Temple's bound or Lehmann's? 6 electrons in 6 orbitals of the singlet [B]N with its B–N bond stretched to 2.80 Å

The singlet BH₂N (SMILES [B]N), with its B–N bond stretched from 1.34 to 2.80 Å. It lies in the yz plane. We keep 6 electrons in 6 localized RHF/def2-SVP orbitals, and freeze the other 8. Filled in the mean field: 1 = σ(B–N), 2 = s(B), 3 = px(N). Empty: 4 = py(B), 5 = px(B), 6 = σ*(B–N).
H = Σ h_pq E_pq + ½ Σ (pq|rs) (E_pq E_rs − δ_qr E_ps), where E_pq = a†_p↑ a_q↑ + a†_p↓ a_q↓. It is defined by these rounded integrals, in millihartree, with h_pq = h_qp and (pq|rs) = (qp|rs) = (rs|pq). Any others are small, and are set to zero.
h11 = −2546, h22 = −1874, h33 = −2213, h44 = −1661, h55 = −1675, h66 = −1915, h12 = −73, h16 = 277, h26 = −124, h35 = 92
(11|11) = 587, (11|22) = 239, (11|33) = 515, (11|44) = 241, (11|55) = 248, (11|66) = 372, (22|22) = 485, (22|33) = 178, (22|44) = 461, (22|55) = 456, (22|66) = 401, (33|33) = 610, (33|44) = 182, (33|55) = 195, (33|66) = 304, (44|44) = 481, (44|55) = 427, (44|66) = 385, (55|55) = 470, (55|66) = 384, (66|66) = 427
(12|12) = 13, (13|13) = 71, (14|14) = 4, (15|15) = 5, (16|16) = 108, (24|24) = 96, (25|25) = 94, (26|26) = 71, (35|35) = 16, (36|36) = 11, (45|45) = 24, (46|46) = 21, (56|56) = 21
(11|12) = 17, (11|16) = −148, (11|26) = 41, (11|35) = −44, (22|12) = −11, (22|16) = 82, (22|26) = −18, (22|35) = 35, (33|12) = 10, (33|16) = −143, (33|26) = 30, (33|35) = −69, (44|16) = 73, (44|26) = 7, (44|35) = 31, (55|16) = 68, (55|26) = 8, (55|35) = 34, (66|12) = 9, (66|16) = 12, (66|26) = 26, (66|35) = 6
(12|26) = 29, (13|15) = −8, (13|25) = 6, (13|36) = −22, (13|56) = 8, (14|46) = 9, (15|36) = 4, (15|56) = 7, (16|26) = −4, (16|35) = 32, (23|25) = 12, (24|46) = 11, (25|56) = 10, (34|45) = 3

The aim is a narrow proved window on the lowest singlet level of one symmetry. The exact low levels and their states were computed first, by diagonalization. No proof relies on them, but they were used to pose the problem, and help to choose the symmetry, where to start, which bounds to try or keep and when to stop. A ket such as |22u0d0⟩ is the normalized, spin-adapted configuration with those occupations n1, n2, …, where u and d are single electrons that raise and lower the running spin by ½ (Condon–Shortley phases, creators in orbital order). Numbers are shown rounded, so 0.00 need not be exactly zero, and bounds are rounded outwards. Any number whose inputs aren't all shown comes from unrounded values, and a list of the lowest or largest may stop within a tie.

Setting up
Every term of H conserves the parity of n4 and of n3 + n5. E₁ ≤ E₂ ≤ … are the levels of H on the 56 singlet configurations of 6 electrons with n4 even and n3 + n5 even.
Measure energies from ⟨222000|H|222000⟩ = 2h11 + 2h22 + 2h33 + (11|11) + (22|22) + (33|33) + 4(11|22) + 4(11|33) + 4(22|33) − 2(12|12) − 2(13|13) = −2·2546 − 2·1874 − 2·2213 + 587 + 485 + 610 + 4·239 + 4·515 + 4·178 − 2·13 − 2·71 = −8024. The mean field of |222000⟩, F_pq = h_pq + Σ_r n_r [(pq|rr) − ½(pr|rq)], has F11 = −535, F22 = −568, F33 = −288, F44 = 7, F55 = 8, F66 = 49 and F12 = −47, with the rest at most 1 in size.
The lowest diagonal energies:
  |222000⟩ at 0
  ⟨22u0d0|H|22u0d0⟩ = F55 − F33 − (33|55) + 2(35|35) = 8 + 288 − 195 + 2·16 = 133 (px(N) → px(B))
  |2ud0ud⟩ at 236
  ⟨2u200d|H|2u200d⟩ = F66 − F22 − (22|66) + 2(26|26) = 49 + 568 − 401 + 2·71 = 358 (s(B) → σ*)

A trial state for E₁
Let ψ be the normalized lowest state in a trial space of selected configurations, with the mean μ (an upper bound), the residual r = (H − μ)ψ and the variance σ² = |r|². Select |222000⟩. Then μ = 0.0 and σ² = 38900. Adding a configuration f, with residual r and Δ = H_ff − μ, should lower μ by the second-order gain √(Δ²/4 + r²) − Δ/2 ≈ r²/Δ. Each addition cancels its share of σ², but brings new residuals.
Candidates to add:
  |202200⟩ (s(B)² → py(B)²): r = 96, Δ = 464, gain 19, share 24%
  |202020⟩ (s(B)² → px(B)²): r = 94, Δ = 471, gain 18, share 23%
  |202002⟩ (s(B)² → σ*²): r = 71, Δ = 684, gain 7.3, share 13%
  |022002⟩ (σ² → σ*²): r = 108, Δ = 910, gain 13, share 30%
Add |202200⟩, |202020⟩ and |022002⟩, the best three of these for μ. Then μ = −45.8 and σ² = 9520. If the first level is E and the second is at least β > μ, then ⟨(H − E)(H − β)⟩ ≥ 0 gives Temple's bound E ≥ μ − σ²/(β − μ), whose last term is the loss.

How many states to follow
The eigenvalues θ₁ ≤ θ₂ ≤ … of H in a trial space of selected configurations (Ritz values) bound the levels from above. Their unit vectors φ_k, with the largest coefficient positive, have residuals r_k = (H − θ_k)φ_k outside that space. Select |222000⟩, |22u0d0⟩, |2ud0ud⟩, |202200⟩, |202020⟩, |022002⟩, |u2u0dd⟩ and |u2d0ud⟩. Their matrix's lower triangle:
  |222000⟩: 0
  |22u0d0⟩: 1.4, 133
  |2ud0ud⟩: 0, 8.5, 236
  |202200⟩: 96, 0, 0, 464
  |202020⟩: 94, −17, 0, 24, 471
  |022002⟩: 108, 0, 0, 0, 0, 910
  |u2u0dd⟩: 48.5, 223, 3.5, 0, 0, 55, 778
  |u2d0ud⟩: −36, −169.7, 46, 0, 0, −16, −94, 822
The lowest Ritz values are −50.2, 39.2, 233.6 and 443.6, and |r₁|² = 9810. As no β can pass θ₂, Temple's bound for φ₁ must lose at least 9810/89.4 = 100. Lehmann's bound is Temple's for m states at once. If level m + 1 is at least β > θ_m, then levels 1 to m are at least the eigenvalues, in order, of the matrix L_kl = θ_k δ_kl − r_k·r_l/√((β − θ_k)(β − θ_l)).
Up to E₅, the exact levels have gaps of over 25 above E₁, E₂, E₃ and E₄. A proof was sought for each. To show Lehmann's bound, the gap above E₂ was picked, by comparing the results for two or more states. So follow two states.

A lower bound on E₃
Onsager's argument, a short sum of squares and the bootstrap with a penalty were tried first, without success. Gershgorin's theorem, with positive weights w, comes from a square (w_g c_f ± w_f c_g)² in the amplitudes of each two coupled configurations. Outside a chosen model space, it puts H above the diagonal matrix G_f = H_ff − R_f/w_f, with R_f = Σ |H_fg| w_g over the others outside. If the model space has m configurations, then by min-max level m + 1 is at least the lowest row G_f.
Take |222000⟩ and |22u0d0⟩ as the model space. Equal weights give:
  |2ud0ud⟩: 236 − (135 to |uud0d2⟩ + 70 to |2u002d⟩ + 46 to |u2d0ud⟩ + 161 to 16 others) = −176
  |2u200d⟩: 358 − (99 to |ud2002⟩ + 62 to |202002⟩ + 42.4 to |udu0d2⟩ + 153.5 to 11 others) = 1
  |u2u0dd⟩: 778 − (454.4 to |02u0d2⟩ + 188.6 to |u2002d⟩ + 96 to |u0u2dd⟩ + 495.3 to 17 others) = −456.3
  |udu2d0⟩: 1148 − (384 to |0uu2dd⟩ + 250.5 to |0ud2ud⟩ + 246 to |ud0220⟩ + 642.4 to 20 others) = −375
The other 50 rows are at least −332. So E₃ ≥ −457. No weights can lift every row above a configuration's second-order energy, the lowest root of t = H_ff − Σ H_fg²/(H_gg − t), since each neighbour g needs w_g ≥ |H_fg| w_f/(H_gg − t). The lowest root, for |2ud0ud⟩, is t = 236 − 135²/(911 − t) − 70²/(970 − t) − 28²/(358 − t) − … = 192. The true limit for weights is 75 (computed), the lowest level outside the model space if every coupling is made negative. To reach a target t, start at w = 1 and keep raising each weight to the first whole number above R_f/(H_ff − t).
Take the target t = 70, which bisection finds to be the highest multiple of 10 that weights of up to 200 reach. 18 rows fall short, the worst needing 412/166 = 2.5 for |2ud0ud⟩, 759/358 = 2.1 for |u2200d⟩ and 931/531 = 1.8 for |20u2d0⟩. The weights settle at 143 for |2ud0ud⟩; 116 for |u2200d⟩; 102 for |2uu0dd⟩; 101 for |u2u0dd⟩; 78 for |2u200d⟩; 70 for |u2d0ud⟩; 3 to 65 for 48 more. For example:
  |2ud0ud⟩: 236 − (135·60 to |uud0d2⟩ + 70·47 to |2u002d⟩ + 12250 to 17 others)/143 = 71
  |u2200d⟩: 428 − (226·65 to |022002⟩ + 52.7·101 to |u2u0dd⟩ + 21433 to 15 others)/116 = 71
So E₃ ≥ 70.

Trial states for E₁
Select |222000⟩, |22u0d0⟩, |2ud0ud⟩, |202200⟩, |202020⟩, |022002⟩, |u2u0dd⟩ and |u2d0ud⟩, and follow two states. Then θ = (−50.2, 39.2) and |r|² = (9810, 36600). Here φ₁ = 0.95|222000⟩ − 0.17|202200⟩ − 0.16|202020⟩ + 0.12|22u0d0⟩ + …; φ₂ = 0.94|22u0d0⟩ − 0.25|u2u0dd⟩ + 0.17|u2d0ud⟩ − 0.13|222000⟩ + …. With β = 70, L11 = −50.17 − 9810/120 = −132, L22 = 39.2 − 36600/30.8 = −1149 and L12 = −7050/√(120·30.8) = −120. Its eigenvalues give E₁ ≥ −1170 and E₂ ≥ −119. From here, aim for a window of at most 1 on E₁.
Large residuals:
  |220020⟩: H_ff = 924, r₁ = 28, r₂ = 0.937·147 − 0.25·55 − 0.17·16 − 0.13·16 = 119
  |2uu0dd⟩: H_ff = 386, r₁ = −7.8, r₂ = −0.94·39 − 0.25·42 − 0.076·16 + 0.17·3.5 = −48
  |202002⟩: H_ff = 684, r₁ = 0.955·71 − 0.17·21 − 0.16·21 − 0.10·13 = 60, r₂ = −6.8
  |20u2d0⟩: H_ff = 601, r₁ = 12, r₂ = 0.937·96 + 0.076·7.8 − 0.063·4.2 + 0.025·2.8 = 90
  |20u0d2⟩: H_ff = 505, r₁ = 12, r₂ = 0.94·71 + 0.25·36 + 0.17·21 + 0.076·1.4 = 79
  |u2200d⟩: H_ff = 428, r₁ = −23, r₂ = 0.94·56 − 0.25·53 + 0.035·226 − 0.17·42 + … = 40
  |u0u2dd⟩: H_ff = 1251, r₁ = −15, r₂ = −0.25·96 + 0.025·48 = −23
  |02u0d2⟩: H_ff = 1661, r₁ = −46, r₂ = −0.255·454 + 0.94·108 − 0.172·221 + 0.035·132 = −48
This step's goal is to bring the window on E₁ below 0.92. Steps of up to six configurations were tried, but the best of each size falls short of that, so settle for a smaller one. Add all but |2uu0dd⟩, |202002⟩ and |u2200d⟩, the best five of these for the window on E₁. Then θ = (−54.7, −3.2) and |r|² = (8310, 12900). With β = 70, L11 = −54.65 − 8310/125 = −121, L22 = −3.2 − 12920/73.2 = −180 and L12 = −3380/√(125·73.2) = −35. Its eigenvalues give E₁ ≥ −197 and E₂ ≥ −105. Choosing by |r₂| gives θ = (−54.7, −7.6), |r|² = (9080, 13600), E₁ ≥ −207.
Large residuals:
  |2uu0dd⟩: H_ff = 386, r₁ = −18, r₂ = −50
  |202002⟩: H_ff = 684, r₁ = 60, r₂ = −8.7
  |200220⟩: H_ff = 1396, r₁ = −13, r₂ = −30
  |u2200d⟩: H_ff = 428, r₁ = −16, r₂ = 42
  |u2002d⟩: H_ff = 1970, r₁ = −40, r₂ = −70
  |u0d2ud⟩: H_ff = 1295, r₁ = 19, r₂ = 34
  |020022⟩: H_ff = 3070, r₁ = −5.8, r₂ = −22
This step's goal is to bring the window on E₁ below 0.92. Steps of up to six configurations were tried, but the best of each size falls short of that, so settle for a smaller one. Add all but |u2200d⟩ and |020022⟩, the best five of these for the window on E₁. Then θ = (−61.9, −14.0) and |r|² = (2650, 4530). With β = 70, L11 = −61.9 − 2650/132 = −82.0, L22 = −14.0 − 4530/84.0 = −68 and L12 = −143/√(132·84.0) = −1.4. Its eigenvalues give E₁ ≥ −82.2 and E₂ ≥ −68. Choosing by |r₂| gives θ = (−57.5, −18.7), |r|² = (5880, 3260), E₁ ≥ −103.7.
The largest |r| are 43 on |u2200d⟩, 27 on |2u002d⟩ and 25 on |002022⟩. Totals above each cut:
  above 20: five configurations, gain 1.3, 5.6, share 62%, 75%
  above 10: 11 configurations, gain 2.1, 6.4, share 91%, 94%
  above 5: 17 configurations, gain 2.4, 6.6, share 98%, 99%
  above 2: 24 configurations, gain 2.4, 6.6, share 99.7%, 99.9%
Here the gains are second-order estimates, and the shares are parts of |r|², for each state in turn. This step's goal is to bring the window on E₁ below 0.92. Of the cuts on |r| that were tried (30, 20, 10 and 5), take the highest that meets the goal. Add all above 5, and then any whose new residuals are above it, which takes the trial space from 18 to 38 configurations. Then θ = (−64.735, −22.079) and |r|² = (39.6, 52.8). With β = 70, L11 = −64.7349 − 39.6/134.7 = −65.029, L22 = −22.079 − 52.84/92.1 = −22.653 and L12 = −22.6/√(134.7·92.1) = −0.20. Its eigenvalues give E₁ ≥ −65.030 and E₂ ≥ −22.66.

Result
Here φ₁ = 0.89|222000⟩ + 0.31|22u0d0⟩ − 0.16|202200⟩ − 0.15|u2u0dd⟩ + …; φ₂ = 0.83|22u0d0⟩ − 0.35|222000⟩ − 0.22|u2u0dd⟩ − 0.16|20u2d0⟩ + ….
So E₁ lies in [−65.03, −64.734], a window of 0.296. Also E₂ lies in [−22.66, −22.079]. Diagonalization gives E₁ = −64.775, E₂ = −22.12 and E₃ = 191 (computed). Even with the exact E₂ as β, Temple's bound for φ₁ would lose 39.6/42.6 = 0.93.